Testing six moments of three qubits

X, Y, Z are Pauli matrices. Does any state have these means?
  (a) ⟨X₁⟩ = 0.6, ⟨X₃⟩ = −0.5, ⟨Z₁⟩ = 0.8, ⟨X₁X₃⟩ = 0, ⟨Z₂X₃⟩ = 0.5, ⟨Z₁Z₂X₃⟩ = 0.1
  (b) ⟨X₁⟩ = −0.1, ⟨X₃⟩ = 0.8, ⟨Z₁⟩ = 0.4, ⟨X₁X₃⟩ = −0.1, ⟨Z₂X₃⟩ = −0.4, ⟨Z₁Z₂X₃⟩ = −0.8
  (c) ⟨X₁⟩ = −0.8, ⟨X₃⟩ = 0.4, ⟨Z₁⟩ = 0, ⟨X₁X₃⟩ = −0.4, ⟨Z₂X₃⟩ = 0.4, ⟨Z₁Z₂X₃⟩ = 0.6
  (d) ⟨X₁⟩ = 0.1, ⟨X₃⟩ = 0.3, ⟨Z₁⟩ = 0.2, ⟨X₁X₃⟩ = 0, ⟨Z₂X₃⟩ = −0.5, ⟨Z₁Z₂X₃⟩ = −1

(a) For A = x₁ + x₂·Z₁ + x₃·iY₁ + x₄·iY₁X₃ + x₅·Z₂X₃ with real x, every state has ⟨A†A⟩ = xᵀMx ≥ 0. Here Mᵢⱼ is the real part of ⟨Oᵢ†Oⱼ⟩, for the operators O in A:
  M₁₁ = 1; M₁₂ = ⟨Z₁⟩; M₁₃ = 0; M₁₄ = 0; M₁₅ = ⟨Z₂X₃⟩
  M₂₂ = 1; M₂₃ = ⟨X₁⟩; M₂₄ = ⟨X₁X₃⟩; M₂₅ = ⟨Z₁Z₂X₃⟩
  M₃₃ = 1; M₃₄ = ⟨X₃⟩; M₃₅ = 0
  M₄₄ = 1; M₄₅ = 0
  M₅₅ = 1
With the given numbers, M = [[1, 0.8, 0, 0, 0.5], [0.8, 1, 0.6, 0, 0.1], [0, 0.6, 1, −0.5, 0], [0, 0, −0.5, 1, 0], [0.5, 0.1, 0, 0, 1]]. No principal 2 × 2 minor is negative. Completing squares,
  10xᵀMx = (5/2)(−x₃ + 2x₄)² + (3/10)(4x₂ + 5x₃)² + (1/10)(10x₁ + 8x₂ + 5x₅)² + (3/10)(−2x₂ + 5x₅)² − (12/5)x₂².

The squared forms are independent, so a negative coefficient makes xᵀMx negative for some x, and no state has these means. For example, A = 2 − 2Z₁ + iY₁ + iY₁X₃ − Z₂X₃ demands 11 − 8⟨Z₁⟩ − 4⟨Z₂X₃⟩ − 4⟨X₁⟩ − 4⟨X₁X₃⟩ + 4⟨Z₁Z₂X₃⟩ + 2⟨X₃⟩ ≥ 0, but 11 − 8·0.8 − 4·0.5 − 4·0.6 + 4·0.1 + 2·(−0.5) = −0.4.

(b) With the given numbers, M = [[1, 0.4, 0, 0, −0.4], [0.4, 1, −0.1, −0.1, −0.8], [0, −0.1, 1, 0.8, 0], [0, −0.1, 0.8, 1, 0], [−0.4, −0.8, 0, 0, 1]]. Completing squares,
  10xᵀMx = (2/5)(5x₁ + 2x₂ − 2x₅)² + (2/105)(−16x₂ + 21x₅)² + (1/10)(−x₂ + 10x₃ + 8x₄)² + (1/90)(−x₂ + 18x₄)² + (215/63)x₂².

No square has a negative coefficient, which proves nothing by itself. But the means are those of |↑↑↑⟩ + 2|↑↓↑⟩ + 3|↑↓↓⟩ + 2|↓↑↑⟩ + |↓↑↓⟩ − |↓↓↓⟩ (with Z = 1 on ↑), of squared norm 20.

(c) With the given numbers, M = [[1, 0, 0, 0, 0.4], [0, 1, −0.8, −0.4, 0.6], [0, −0.8, 1, 0.4, 0], [0, −0.4, 0.4, 1, 0], [0.4, 0.6, 0, 0, 1]]. Completing squares,
  5xᵀMx = (1/5)(5x₁ + 2x₅)² + (3/35)(5x₂ + 7x₅)² + (1/5)(−4x₂ + 5x₃ + 2x₄)² + (1/105)(−2x₂ + 21x₄)² − (8/21)x₂².

No state has these means: A = 1 + 3Z₁ + 2iY₁ − 2Z₂X₃ demands 18 + 6⟨Z₁⟩ − 4⟨Z₂X₃⟩ + 12⟨X₁⟩ − 12⟨Z₁Z₂X₃⟩ ≥ 0, but 18 − 4·0.4 + 12·(−0.8) − 12·0.6 = −0.4.

(d) With the given numbers, M = [[1, 0.2, 0, 0, −0.5], [0.2, 1, 0.1, 0, −1], [0, 0.1, 1, 0.3, 0], [0, 0, 0.3, 1, 0], [−0.5, −1, 0, 0, 1]]. Completing squares,
  10xᵀMx = (1/10)(3x₃ + 10x₄)² + (1/910)(10x₂ + 91x₃)² + (5/2)(−x₁ − 2x₂ + 2x₅)² + (3/10)(5x₁ − 2x₂)² − (596/455)x₂².

No state has these means: A = 1 + 2Z₁ + 2Z₂X₃ demands 9 + 4⟨Z₁⟩ + 4⟨Z₂X₃⟩ + 8⟨Z₁Z₂X₃⟩ ≥ 0, but 9 + 4·0.2 + 4·(−0.5) + 8·(−1) = −0.2.